Free energy of the spin-½ Heisenberg antiferromagnet on the fluorite net with two types of bond at T = 12

The infinite fluorite net has sites A, B and C in each cell (x,y,z). With a bare letter meaning cell 0, the bonds of type 1 are the translates of A–B, A–B(−1,0,0), A–B(0,−1,0) and A–B(0,0,−1); those of type 2 are the translates of B–C, B–C(−1,0,0), B–C(0,−1,0) and B–C(0,0,−1). Each site has Pauli matrices σ = (X, Y, Z), and H is the sum of σᵢ·σⱼ over bonds of type 1 and 2 σᵢ·σⱼ over bonds of type 2. Bound f = −T ln tr e^(−H/T) per site.

Bounds are rounded outwards (lower ones down, upper ones up). Gaps and their scale Δ come from the printed numbers, and Δ is rounded up.

Cover the lattice with copies of a tile of N sites. The product of their Gibbs states gives Nf ≤ −T ln tr e^(−H_tile/T) + ⟨cut bonds⟩ (Gibbs–Bogoliubov). For a lower bound, put bonds related by H's symmetries in one class, and divide each coupling in the tile by the share of its class that the tiles keep. H is then the mean of that tiling's symmetric images, and as f is concave in H, Nf is at least the scaled tile's free energy.

The tile 1 = A, 2 = B, 3 = C has these levels.
total spin 1/2: −3 − 2√3, −3 + 2√3
total spin 3/2: 3
The trace is 2e^(0.53868) + 2e^(−0.0387) + 4e^(−1/4) ≈ 8.4668, and the cut bonds average zero, so f ≤ −8.5446. Scaling 1–2, 2–3 by 4 makes the trace 2e^(2.15470) + 2e^(−0.1547) + 4e^(−1) ≈ 20.4355, so f ≥ −12.0691.

These are the bounds from the tiles found to keep the most squared coupling, with times that leave out that search.
N | bonds kept | f ≥ | f ≤ | time
3 | 2 of 8 | −12.0691 | −8.5446 | <0.01 s
6 | 6 of 16 | −10.6969 | −8.6542 | 0.01 s
9 | 11 of 24 | −10.1836 | −8.7500 | 0.04 s
12 | 16 of 32 | −10.0873 | −8.7627 | 2 s

Now order the sites by z, then y, then x, then letter. Give each a shield, a few earlier sites, and let h be its bonds to earlier sites. By strong subadditivity, f is at least the mean over sites of ⟨h⟩ − T[S(site and shield) − S(shield)]. Each term alone is at least −T ln λmax(R), where R is e^(−h/T) traced over the site.
A has the earlier neighbours B(−1,0,0), B(0,−1,0), B(0,0,−1), and R has eigenvalues 2.022 (×4), 2.111 (×4). Its shield then grows by C(−1,0,0), C(0,−1,0), C(0,0,−1).
B has the earlier neighbours A, C(−1,0,0), C(0,−1,0), C(0,0,−1), and R has eigenvalues 2.025 (×2), 2.147 (×6), 2.347 (×3), 2.606 (×5). Its shield then grows by B(1,−1,0), B(0,1,−1).
C has the earlier neighbour B, and R = 2.094. Its shield then grows by C(1,−1,0), C(0,1,−1), C(1,0,−1), B(1,1,−1), C(−1,0,0).
So −4 ln(2.111 × 2.606 × 2.094) gives f ≥ −9.78. The Markov entropy decomposition instead minimizes that mean over density matrices that agree wherever their images under H's symmetries overlap, with shields grown to k sites. Its gap to the best tiling's f ≤ −8.7627 is given relative to Δ = 0.916, the most that the best lower bound lets f lie below −T ln 2.
k | unknown averages | f ≥ | gap/Δ | time
1 | 14 | −9.6933 | 102% | 0.2 s
2 | 15 | −9.4447 | 74% | 0.2 s
3 | 20 | −9.4255 | 72% | 0.2 s
4 | 43 | −9.3452 | 64% | 0.4 s
5 | 212 | −9.2449 | 53% | 2 s
6 | 699 | −9.2328 | 51% | 14 s

These are some uncertified averages in the density matrices that attain those bounds, with a dash where none of them holds the sites.
average | k = 1 | k = 2 | k = 6
⟨XX⟩ on A, B | −0.175 | −0.169 | −0.102
⟨XX⟩ on B, C | −0.258 | −0.212 | −0.189
⟨ZZ⟩ on B(−1,0,0), B(0,−1,0) | 0.333 | 0.333 | 0.078
⟨ZZ⟩ on A, C(−1,0,0) | 0.291 | 0.235 | 0.039
⟨ZZ⟩ on C(−1,0,0), C(0,−1,0) | 0.333 | 0.125 | 0.046
⟨ZZ⟩ on B, C(1,−1,0) | – | −0.421 | −0.065

With translations as the only lattice symmetry, k = 5 gives −9.3385. For comparison, the high-temperature series −T ln 2 − 10T⁻¹ − 12T⁻² + 71T⁻³ is no bound. It is set beside the bounds on f here.
T | k = 5 ≥ | tiles ≤ | series
48 | −33.486 | −33.377 | −33.484
24 | −17.075 | −16.852 | −17.068
12 | −9.245 | −8.762 | −9.193
6 | −6.183 | −5.043 | −5.830
3 | −5.684 | −3.618 | −4.116